CH₃ torsion in 8-methylquinoline: the A–E splitting

The CH₃ group of 8-methylquinoline (SMILES Cc1cccc2cccnc12) turns about its C–C bond. In cm⁻¹, on 2π-periodic functions,

H = −5.32 d²/dφ² + V, V = 378(1 − cos 3φ)/2 − 13(1 − cos 6φ)/2.

V was fitted to MP2/def2-TZVP energies along a relaxed scan, and F = 5.32 comes from the reduced moment of inertia; the rounded numbers define H.

H mixes the waves exp(imφ) only within a class of m modulo 3. Let E_A and E_E be the lowest levels for m ≡ 0 and m ≡ 1, and bound δ = E_E − E_A. All claims are about this model, not about experiment.

Bounds, including derived ones, are rounded outwards (lower ones down, upper ones up). Widths, ratios and the difference of two Ritz values come from the printed numbers.

With c = cos 3φ, V = 176 − 189c + 13c² ≥ 0. The positive function exp(bc) has local energy Hψ/ψ = V + 47.88(bc − b²(1 − c²)). At b = 1.2 that is 107.0528 − 131.544c + 81.9472c², least at c = 0.803, so by Barta's inequality both levels are at least 54.26.

In plane waves the diagonal is 5.32m² + 182.5, and m is coupled to m ± 3 by −94.5 and to m ± 6 by 3.25. For E_E keep the 5 waves m = −5, −2, 1, 4, 7, whose diagonal entries are 315.5, 203.78, 187.82, 267.62, 443.18. The lowest eigenvector of this block is about (0.211, 0.592, 0.693, 0.344, 0.079), and gives E_E ≤ 61.41.

Since V ≥ 0 and E_E ≤ 61.5, on the omitted waves H − E_E is at least the diagonal matrix 5.32m² − 61.5, which is 278.98 at m = −8, 470.5 at m = 10, 582.22 at m = −11 and 837.58 at m = 13, and larger beyond. Eliminating them (a Schur complement) therefore takes at most Σₘ H_am H_mb/(5.32m² − 61.5) from the block, as a matrix in a and b. The corners lose 94.5²/278.98 + 3.25²/582.22 = 32.029 at m = −5 and 94.5²/470.5 + 3.25²/837.58 = 18.993 at m = 7; the off-diagonal entries beside them lose −1.10 and −0.653, and the diagonal loses 0.0379 at m = −2 and 0.0224 at m = 4. With 59.97 subtracted from its diagonal, the lowered block has the positive pivots 223.5, 104.7, 44.98, 20.93, 0.45. So E_E ≥ 59.97.

Keeping more waves of least |m| in each class gives:

waves | E_A | E_E | δ | width/final δ | time
1 | ≤ 182.5 | ≤ 187.9 | no bound | – | 1 ms
3 | [40, 72] | [−2, 75] | [−74, 35] | 7400 | 7 ms
5 | [60.295, 61.026] | [59.97, 61.41] | [−1.1, 1.2] | 160 | 20 ms
7 | [60.5436, 60.5507] | [60.555, 60.575] | [0.004, 0.032] | 1.9 | 30 ms
9 | [60.545148, 60.545166] | [60.559858, 60.559936] | [0.014692, 0.014788] | 0.0065 | 50 ms
11 | [60.54515095, 60.54515097] | [60.55987054, 60.55987059] | [0.01471957, 0.01471964] | 4.8×10⁻⁶ | 60 ms

With 1 wave the omitted floor, 47.88 at |m| = 3, is not above the rounded upper bound 182.5, so E_A has no Schur bound. Barta's bound misses E_A by 6.3, or 430 times δ, and the Schur bound overtakes it with 5 waves. The two levels' brackets separate with 7 waves. The difference of two Ritz values is no bound: with 5 waves it is 0.38. For 8-methylquinoline the splitting is 441.28 to 441.29 MHz, 0.00277 of the free rotor's value 5.32 cm⁻¹.

Changing one thing at a time:

change | waves | E_A | δ | lower end/0.01471957
CD₃ (F = 2.68) | 15 | [43.425, 43.426] | [0.0001415, 0.0001416] | 0.00961
CT₃ (F = 1.81) | 17 | [35.836, 35.837] | [4.514×10⁻⁶, 4.515×10⁻⁶] | 0.000307
cos 6φ term dropped | 13 | [64.108, 64.109] | [0.0130264, 0.0130265] | 0.885
coefficient 378 lowered to 320 | 11 | [54.922, 54.923] | [0.03165, 0.03166] | 2.15
coefficient 378 raised to 430 | 11 | [65.205, 65.206] | [0.007707, 0.007709] | 0.524

Without the term in cos 6φ H is Mathieu's operator with q = 378/47.88 ≈ 7.89474. The deep-well formula 287.28·√(2/π)·q^(3/4)·exp(−4√q) gives 0.01420, which is 1.09 times the certified 0.0130264.

Gaps and ratios use the printed bounds unless stated. Intermediate decimals and uncertified values are each rounded from full precision. The final splitting is the row with 11 waves.